Anisotropic Rabi model: third level of a sector

A doublet (σz = ±1, σ₊ = σ₋† = |↑⟩⟨↓|) couples to an untruncated oscillator a. In units of a's quantum,
H = a†a + 2.5σz + 0.2(aσ₊ + a†σ₋) + 1.5(a†σ₊ + aσ₋).
Enclose the third-lowest eigenvalue E among the states that H connects to |0,↓⟩ (no quanta).

Bounds are rounded outwards (lower ones down, upper ones up). Gaps and percentage errors come from the printed numbers.

aσ₊ annihilates |0,↓⟩, and a†σ₊ and a†σ₋ alternately generate |0,↓⟩, |1,↑⟩, |2,↓⟩, |3,↑⟩, |4,↓⟩, …. In this chain d(n) = ⟨n|H|n⟩ and β(n) = ⟨n−1|H|n⟩², counting sites from 0.
|2j,↓⟩: d(2j) = 2j − 2.5, β(2j) = 0.04(2j).
|2j+1,↑⟩: d(2j+1) = (2j+1) + 2.5 = 2j + 3.5, β(2j+1) = 2.25(2j+1).
Thus d = −2.5, 3.5, −0.5, 5.5, 1.5, 7.5, 3.5, 9.5, … and β = 0, 2.25, 0.08, 6.75, 0.16, 11.25, 0.24, 15.75, ….

For any weight q > 0, a link can lower the energy by at most qψ(n)² + (β/q)ψ(n−1)², by a completed square. So H ≥ diag R, with R(n) = d(n) − q(n) − β(n+1)/q(n+1) and q(0) = 0. For the tail, q(2j) = 0.16(2j) and q(2j+1) = 0.9(2j+1) give
R(2j) = 2j − 2.5 − 0.16(2j) − 2.5 = 1.68j − 5,
R(2j+1) = 2j + 3.5 − 0.9(2j+1) − 0.25 = 0.2j + 2.35.
Beyond site 8, R(n) ≥ R(9) = 3.15 ≥ x = −0.03, so there the pivots of H − x, eliminated inwards by p(n) = d(n) − x − β(n+1)/p(n+1), are at least q(n). From q(9) = 8.1, rounding down:
p(8): 5.53 − 20.25/8.1 → 3.03
p(7): 9.53 − 0.32/3.03 → 9.424
p(6): 3.53 − 15.75/9.424 → 1.858
p(5): 7.53 − 0.24/1.858 → 7.4
p(4): 1.53 − 11.25/7.4 → 0.009
p(3): 5.53 − 0.16/0.009 → −12.248
p(2): −0.47 + 6.75/12.248 → 0.081
p(1): 3.53 − 0.08/0.081 → 2.542
p(0): −2.47 − 2.25/2.542 → −3.356
With two negative pivots, Sylvester's law of inertia allows at most two levels below x, so E ≥ −0.03.

Cutting the chain after site 8 can only raise each level (Ritz). At x = −0.028, rounding up:
p(8): 5.528 → 5.528
p(7): 9.528 − 0.32/5.528 → 9.471
p(6): 3.528 − 15.75/9.471 → 1.866
p(5): 7.528 − 0.24/1.866 → 7.4
p(4): 1.528 − 11.25/7.4 → 0.008
p(3): 5.528 − 0.16/0.008 → −14.472
p(2): −0.472 + 6.75/14.472 → −0.005
p(1): 3.528 + 0.08/0.005 → 19.528
p(0): −2.472 − 2.25/19.528 → −2.587
Three are negative, so E < −0.028.

Likewise, with more digits and enough sites to converge, for levels 1 to 4:
level | uncoupled | lower | upper
1 | −2.5 | −2.8569 | −2.8568
2 | −0.5 | −1.4898 | −1.4897
3 | 1.5 | −0.0287 | −0.0286
4 | 3.5 | 1.4920 | 1.4921
Levels 1 and 2 stay at least 1.36 apart.

Levels 2 to 4 have the mean spacing D ≈ 1.49. Each row is a separate certificate, whose pivots keep more digits than the worked ones.
last site kept | lower (pivots) | upper (chain cut there) | gap/D | time
2 | −1.64 (tail) | 3.88 | 3.7 | 3 ms
3 | −1.64 (tail) | 3.87 | 3.7 | 3 ms
5 | −0.050 | −0.007 | 0.029 | 3 ms
7 | −0.02898 | −0.02845 | 3.6e-4 | 3 ms
9 | −0.0286250 | −0.0286231 | 1.3e-6 | 3 ms
11 | −0.0286236735 | −0.0286236704 | 2.1e-9 | 3 ms
(tail): set by the least R further out.

The uncertified eigenvector's largest weights are 81% on |4,↓⟩ and 17% on |5,↑⟩, with ⟨a†a⟩ ≈ 4.18 and ⟨σz⟩ ≈ −0.662. Second-order perturbation theory about site 4 gives 1.5 − 0.16/4 − 11.25/6 ≈ −0.415, which is too low by 26% of D.